⁴⁴Ti in the f7/2–p3/2–p1/2–f5/2 shell model with a Gaussian force

⁴⁴Ti is modelled as two protons and two neutrons outside an inert ⁴⁰Ca core, in the finite basis of the orbits 0f7/2, 1p3/2, 1p1/2 and 0f5/2 at ε = 0, 2.1, 4 and 6.5 MeV. They interact only through the force v exp(−r₁₂²/(0.6 b)²), for oscillator orbitals of length b, with v = −72, −48, 0 and 0 MeV in triplet-even, singlet-even, triplet-odd and singlet-odd states. Bound the ground-state energy E, the lowest of 4,000 levels.

Bounds are rounded outwards (lower ones down, upper ones up). Gaps come from the printed numbers, and each set of other percentages is rounded to sum to 100%, counting any unlisted rest.

Some diagonal elements of the interaction V, in MeV:
f7/2–f7/2, J = 0…7: −1.41, −1.14, −0.40, −0.63, −0.21, −0.63, −0.13, −1.36
f7/2–p3/2, J = 2…5: −0.58, −0.66, −0.13, −1.27 (T = 0) and −0.58, −0.03, −0.20, 0 (T = 1)
p3/2–p3/2, J = 0…3: −1.04, −0.96, −0.28, −1.24
Between J = 0 pairs in f7/2, p3/2, p1/2, f5/2, V ≈ [−1.41, −0.52, −0.37, −1.22; −0.52, −1.04, −0.74, −0.45; −0.37, −0.74, −0.52, −0.32; −1.22, −0.45, −0.32, −1.05].

Average over all determinants of protons (f7/2)², neutrons (f7/2)². Pair counts times means of the unrounded V, isospin 0 then 1, are 2.25·(−0.977) + 3.75·(−0.249) for f7/2–f7/2. With Σε = 0, this centroid gives E ≤ −3.13.

H is the sum over 6 pairs of V + (ε₁ + ε₂)/3, whose lowest eigenvalues, with their (J, T), are at least −2.893 (1, 0), −1.970 (0, 1), −1.445 (3, 0) and −1.360 (7, 0). So E ≥ 6·(−2.893) ≥ −17.36. By Yang's bound one pair state holds at most 4·38/(2·40) = 19/10 pairs, so filling the multiplets gives E ≥ (57/10)·(−2.893) + (3/10)·(−1.970) ≥ −17.09.

Minimizing ⟨H⟩ over two-body density matrices that obey necessary conditions gives a lower bound. Coupled to good angular momentum, the matrix has 195 entries. D, Q and G require ⟨O†O⟩ ≥ 0 for O = aa, a†a† and a†a, and T1 and T2 require ⟨O†O + OO†⟩ ≥ 0 for a†a†a† and a†a†a, in blocks labelled by the rank and isospin of O. Where a row's optimum clearly violates a block not yet imposed, one is named.
conditions | blocks, largest size | E ≥ | gap | violated eigenvalue | time
D | 14, 8 | −17.36 | 195% | G(0, 1): −0.25 | 50 ms
DQ | 28, 8 | −17.36 | 195% | G(0, 1): −0.25 | 0.1 s
DG | 30, 13 | −8.70 | 16% | T2(3/2, 1/2): −0.025 | 0.2 s
DQG | 44, 13 | −8.70 | 16% | T2(3/2, 1/2): −0.025 | 0.4 s
+T1 | 63, 61 | −8.70 | 16% | T2(3/2, 1/2): −0.025 | 2 s
+T2 | 84, 183 | −8.23 | 5.8% | – | 42 s
From above, Hartree–Fock (0.2 s) gives −5.63 and diagonalization (4,000 states, 80 ms) gives −7.95. So −8.23 ≤ E ≤ −7.95 MeV, with the lower bound from the +T2 row, whose own certificate isn't printed. Gaps to that upper bound are shares of 4.82 MeV, the trial state's gain below the centroid.

In the trial state, the DQG certificate's squares make up its gap of 0.75 MeV (G 51%, D 49%). Of its 16 G blocks, these matter most. Listed, from unrounded values, are the lowest eigenvalue at the DQ optimum, the MeV lost if the block is dropped, its squares' value in the trial state, and the main transitions in its leading square.
block | eigenvalue | loss | value | transitions
(0, 1) | −0.25 | 0.66 | 0.002 | 35% f7/2→f7/2, 28% f5/2→f5/2, 24% p3/2→p3/2
(1, 0) | −0.24 | 0.13 | 0.04 | 48% f5/2→f5/2, 32% f5/2→f7/2, 7% p1/2→p3/2
(3, 0) | −0.22 | 0.093 | 0.08 | 30% f5/2→f7/2, 25% f5/2→f5/2, 24% f7/2→f7/2
(5, 0) | −0.19 | 0.056 | 0.10 | 76% f5/2→f7/2, 15% f7/2→f7/2, 5% f5/2→f5/2
(1, 1) | −0.01 | 0.054 | 0.03 | 63% f5/2→f7/2, 10% f7/2→f7/2, 9% p1/2→p3/2
(2, 0) | −0.17 | 0.020 | 0.08 | 33% f5/2→p1/2, 32% p3/2→f7/2, 16% p1/2→f5/2

The orbits' occupations (uncertified), and the number of pairs in the fullest J = 0 isotriplet, with I the total spin:
optimum | f7/2 | p3/2 | p1/2 | f5/2 | pairs | ⟨I²⟩
DQ | 2.37 | 0.60 | 0.24 | 0.79 | <0.001 | −81.4
DQG | 3.47 | 0.31 | 0.08 | 0.15 | 1.86 | 1.0
+T1 | 3.47 | 0.31 | 0.08 | 0.15 | 1.86 | 1.0
+T2 | 3.55 | 0.24 | 0.05 | 0.15 | 1.63 | 1.0
Hartree–Fock | 3.62 | 0.28 | 0.04 | 0.06 | 0.62 | 30.2
diagonalization | 3.61 | 0.20 | 0.05 | 0.14 | 1.65 | 0.0

With ⟨H⟩ ≤ −7.95 added, the last rung proves that the lowest state has, on average, 3.07 to 3.86 nucleons in f7/2, 0.03 to 0.64 in p3/2, 0.00 to 0.21 in p1/2 and 0.02 to 0.36 in f5/2. So f7/2 holds at least 0.14 fewer than the 4 of simple filling.